The low levels of BeLiH₂⁸⁺ as a piece of the body-centred cubic lattice

Nuclei 1–4, of charges 1, 3, 1, 4, are fixed at (0,0,1), (1,1,0), (1,1,2) and (2,2,3), in units of 0.5/√3. An electron in ℝ³, at distances r₁, …, r₄ from them, has H = −½Δ − 1/r₁ − 3/r₂ − 1/r₃ − 4/r₄ in atomic units. Which levels lie below −4.205, and in what order?

Bounds are rounded outwards (lower ones down, upper ones up). Gaps come from the printed bounds.

The point group is Cs, and no two sites are equivalent. Its 2 symmetry sectors are named here by a function that belongs to each, about the centroid, (s) being the invariant one. The second level of (s) is called 2(s). One s orbital on each of the 4 sites spans 4×(s), and the 12 p orbitals span 8×(s) and 4×(x−y).

The table gives the distances Rᵢⱼ and, from their unrounded values, the potential of the other charges Zⱼ and ⟨H⟩ (rounded up) in each nucleus's own 1s orbital.
site | to 1 | to 2 | to 3 | to 4 | Σ Zⱼ/Rᵢⱼ | 1s energy
1 | 0 | 0.5 | 0.5 | 1 | 12.0 | −7.00
2 | 0.5 | 0 | 0.577 | 0.957 | 7.91 | −11.9
3 | 0.5 | 0.577 | 0 | 0.5 | 15.2 | −7.59
4 | 1 | 0.957 | 0.5 | 0 | 6.13 | −14.0

By Birman–Schwinger, the levels below −(2.9)²/2 are as many as the eigenvalues above 2.9 of Σ ZᵢPᵢₙ/n, where Zᵢ is site i's charge and Pᵢₙ projects on its shell n of Sturmians (hydrogen orbitals with exponent 2.9) in the inner product of −½Δ + 4.205. Past shell N, replacing 1/n by 0 can only lower that count, and by 1/(N+1) only raise it. The larger count is finite once 9/(N+1) < 2.9, from N = 3 on. Interval arithmetic gives these numbers of levels in each sector, and of states in all:
N | (s) | (x−y) | states | time
2 | ≥3 | ≥1 | ≥4 | 6 ms
3 | 4–7 | 1–2 | 5–9 | 10 ms
4 | 6–7 | 2 | 8–9 | 20 ms
6 | 7 | 2 | 9 | 40 ms
So exactly 9 states, not counting spin, lie below −4.205.

Moving the exponent from 2.9 until a count changes encloses each level E.
level | N=4 (0.2 s) | N=6 (0.4 s) | N=10 (2.9 s) | functions | last gap/(−E)
1(s) | [−15.07, −14.16] | [−14.84, −14.50] | [−14.744, −14.649] | 880 | 0.6%
2(s) | [−12.0, −10.9] | [−11.75, −11.36] | [−11.64, −11.53] | 880 | 1%
3(s) | [−7.54, −7.20] | [−7.452, −7.364] | [−7.429, −7.410] | 880 | 0.3%
4(s) | [−5.99, −5.52] | [−5.829, −5.736] | [−5.807, −5.792] | 880 | 0.3%
5(s) | [−5.78, −4.76] | [−5.54, −5.17] | [−5.430, −5.335] | 880 | 2%
6(s) | [−5.07, −4.40] | [−4.88, −4.71] | [−4.830, −4.796] | 880 | 0.7%
7(s) | [−4.73, −4.03] | [−4.59, −4.39] | [−4.530, −4.485] | 880 | 1%
1(x−y) | [−6.96, −6.78] | [−6.929, −6.895] | [−6.9223, −6.9174] | 660 | 0.07%
2(x−y) | [−4.63, −4.22] | [−4.543, −4.468] | [−4.5275, −4.5180] | 660 | 0.2%
Of 14 pairs of levels in different sectors, these columns order 12, 13 and 13. N = 10 proves 1(s) < 2(s) < 3(s) < 1(x−y) < 4(s) < 5(s) < 6(s) < (7(s), 2(x−y), overlapping).

The counts are also what Lehmann's method needs. If (H−λ)(H+4.205) is negative on the span of m independent trial functions of a sector, the top m of its counted levels lie above λ. With Ritz's upper bounds, even-tempered s, p, d and f Gaussians of that symmetry give
1(s) in [−14.70711, −14.70694], 2(s) in [−11.59966, −11.59950], 3(s) in [−7.42208, −7.42181], 4(s) in [−5.80251, −5.80206], 5(s) in [−5.39168, −5.39116], 6(s) in [−4.81777, −4.81713] and 7(s) in [−4.5138, −4.5125] (428 functions, 8.0 s);
1(x−y) in [−6.92157, −6.92097] and 2(x−y) in [−4.5269, −4.5250] (180 functions, 4.0 s).
Taking the better of each pair of bounds, 1(s) < 2(s) < 3(s) < 1(x−y) < 4(s) < 5(s) < 6(s) < 2(x−y) < 7(s).

The first excitation, to 2(s), costs between 3.10 and 3.11.

With all lengths times 2, N = 10 gives 1(s) in [−11.29, −10.84], 2(s) in [−8.68, −8.50], 3(s) in [−6.26, −6.12], 1(x−y) in [−5.028, −5.012], 4(s) in [−5.192, −5.155], 5(s) in [−4.550, −4.487], 6(s) in [−4.26, −4.13], 2(x−y) in [−4.083, −4.051] and 7(s) in [−3.763, −3.705]. So on the way 1(x−y) crosses 4(s).